Density-matrix conditions for a seven-site cluster with 16 bonds in the Hubbard model

The seven sites have one orbital each, and the 16 bonds are 1–2–…–7, 1–4, 1–6, 1–7, 2–4, 2–6, 2–7, 3–7, 4–6, 4–7 and 5–7. The Hamiltonian is H = −t Σ hᵢⱼ + U Σ nᵢ↑nᵢ↓, where hᵢⱼ = Σσ (c†ᵢσ cⱼσ + h.c.) hops along a bond. Here t = 1 and U = 4, so energies are in units of t.

We bound E₀, the lowest energy of this finite lattice model with seven electrons and any spin, by minimizing ⟨H⟩ under conditions that every two-electron density matrix obeys. The dual solutions are verified in interval arithmetic.

Bounds are rounded outwards (lower ones down, upper ones up, after a tiny safety margin that can shift even round values). Gaps, gains and their percentages come from the printed numbers.

The one-electron levels are −4.791, −0.618, −0.209, 1 (twice), 1.618 and 2, so seven free electrons leave an open shell, with one in the two orbitals at 1. The best determinant found gives E₀ ≤ −4.542 and a Lanczos vector of spin 1/2 over 1225 determinants gives E₀ ≤ −5.148, a correlation energy of 0.606.

Averaged over spin rotations and the four permutations of the sites that preserve H, the one- and two-electron density matrices have 245 distinct entries, which fix ⟨H⟩ and are tied by ⟨Σnᵢ⟩ = 7 and ⟨c†c(Σnᵢ − 7)⟩ = 0. Condition D asks for ⟨A†A⟩ ≥ 0 for every combination A of products cc, which gives blocks of 28 singlet and 21 triplet pairs. Alone, it lets all 21 electron pairs take the ground state of two electrons with the one-body terms divided by 6. That energy is at least −1.3872 for a singlet and −0.9016 for a triplet, so E₀ ≥ 21×(−1.3872) = −29.1312. This puts 6.47 electrons in one orbital.

Q does the same for c†c†, and G for c†c less a constant, with 49 charge and 49 spin operators. T1 and T2 ask for ⟨A†A + AA†⟩ ≥ 0 with A made of ccc or of c†cc, in which three-electron terms cancel; T2 has 343 spin-½ and 147 spin-3/2 operators. Symmetry splits the blocks further.

conditions | largest block | seconds | E₀ ≥ | gap/correlation energy
DQ | 14 | 0.06 | −6.646 | 247%
DG | 21 | 0.09 | −5.803 | 108%
DQG | 21 | 0.1 | −5.688 | 89%
DQG + T1 | 40 | 0.2 | −5.457 | 51%
DQG + T2 terms within a bond | 40 | 0.2 | −5.664 | 85%
DQG + T2 terms on any two sites | 55 | 0.2 | −5.577 | 71%
DQG + T1 + T2 | 124 | 1.3 | −5.325 | 29%
DQG at Sᶻ = ½, without the spin average | 41 | 0.6 | −5.578 | 71%

The optima found violate the missing conditions by these lowest eigenvalues, for A with a unit vector of coefficients over distinct products of spin orbitals.

optimum | Q (singlet, triplet) | G (charge, spin) | T1 (spin ½, 3/2) | T2 (spin ½, 3/2)
D | −2.3, −2.3 | −1.7, −16 | −2.4, −2.4 | −16, −16
DQ | imposed | −0.34, −0.37 | −0.15, −0.097 | −0.47, −0.45
DG | −0.054, −0.016 | imposed | −0.10, −0.027 | −0.12, −0.067
DQG | imposed | imposed | −0.072, −0.020 | −0.10, −0.063
DQG + T1 | imposed | imposed | imposed | −0.018, −0.029

A most violated T2 operator at the DQG optimum has 0.2%, 58.9% and 40.9% of its weight on one, two and three sites. Of the 0.363 that T1 and T2 gain together, T1 alone brings 64% and T2 within bonds 7%. Taking one block out of DQG lowers its unrounded bound by 0.226 for G's spin block, 0.167 for D's singlets, 0.103 for Q's singlets, 0.046 for G's charge block, 0.004 for D's triplets and 0.004 for Q's triplets. Some of the uncertified optimal moments compare with the symmetry-averaged trial state's as follows.

moment | DQ | DQG | all five | trial state
⟨n₁⟩ | 0.992 | 0.984 | 0.946 | 0.920
⟨n₂⟩ | 0.967 | 0.962 | 0.964 | 0.959
⟨n₃⟩ | 1.051 | 1.050 | 1.043 | 1.037
⟨n₄⟩ | 0.986 | 0.996 | 1.020 | 1.044
⟨n₁↑n₁↓⟩ | 0.062 | 0.079 | 0.082 | 0.077
⟨n₂↑n₂↓⟩ | 0.062 | 0.085 | 0.101 | 0.109
⟨n₃↑n₃↓⟩ | 0.100 | 0.129 | 0.138 | 0.147
⟨n₄↑n₄↓⟩ | 0.058 | 0.078 | 0.103 | 0.121
⟨h₁₂⟩ | 1.011 | 0.815 | 0.884 | 0.966
⟨h₁₄⟩ | 0.076 | 0.210 | 0.219 | 0.179
⟨h₂₃⟩ | 0.773 | 0.798 | 0.795 | 0.817
⟨h₂₄⟩ | 0.380 | 0.355 | 0.342 | 0.319
⟨h₂₆⟩ | 0.180 | 0.316 | 0.258 | 0.231
⟨S₁·S₂⟩ | −0.458 | −0.201 | −0.242 | −0.287
⟨S₁·S₄⟩ | −0.068 | −0.114 | −0.049 | −0.070
⟨S₂·S₃⟩ | −0.271 | −0.175 | −0.186 | −0.204
⟨S₂·S₄⟩ | −0.033 | 0.011 | 0.027 | 0.064
natural occupation 3 | 1.807 | 1.594 | 1.584 | 1.625
natural occupation 4 | 0.856 | 0.888 | 0.946 | 1.000
natural occupation 5 | 0.250 | 0.458 | 0.397 | 0.333

As U varies, the first three rungs give these lower bounds.

U | best determinant | trial spin | E₀ ≤ | DQ | DG | DQG | last gap/correlation energy
−4 | −18.692 | 1/2 | −19.109 | −84.001 | −20.437 | −20.279 | 281%
1 | −8.542 | 1/2 | −8.626 | −8.858 | −8.695 | −8.670 | 52%
2 | −6.905 | 1/2 | −7.244 | −7.909 | −7.474 | −7.415 | 50%
4 | −4.542 | 1/2 | −5.148 | −6.646 | −5.803 | −5.688 | 89%
8 | −2.539 | 1/2 | −3.047 | −5.187 | −4.022 | −3.891 | 166%
16 | −1.347 | 1/2 | −1.688 | −3.710 | −2.477 | −2.364 | 198%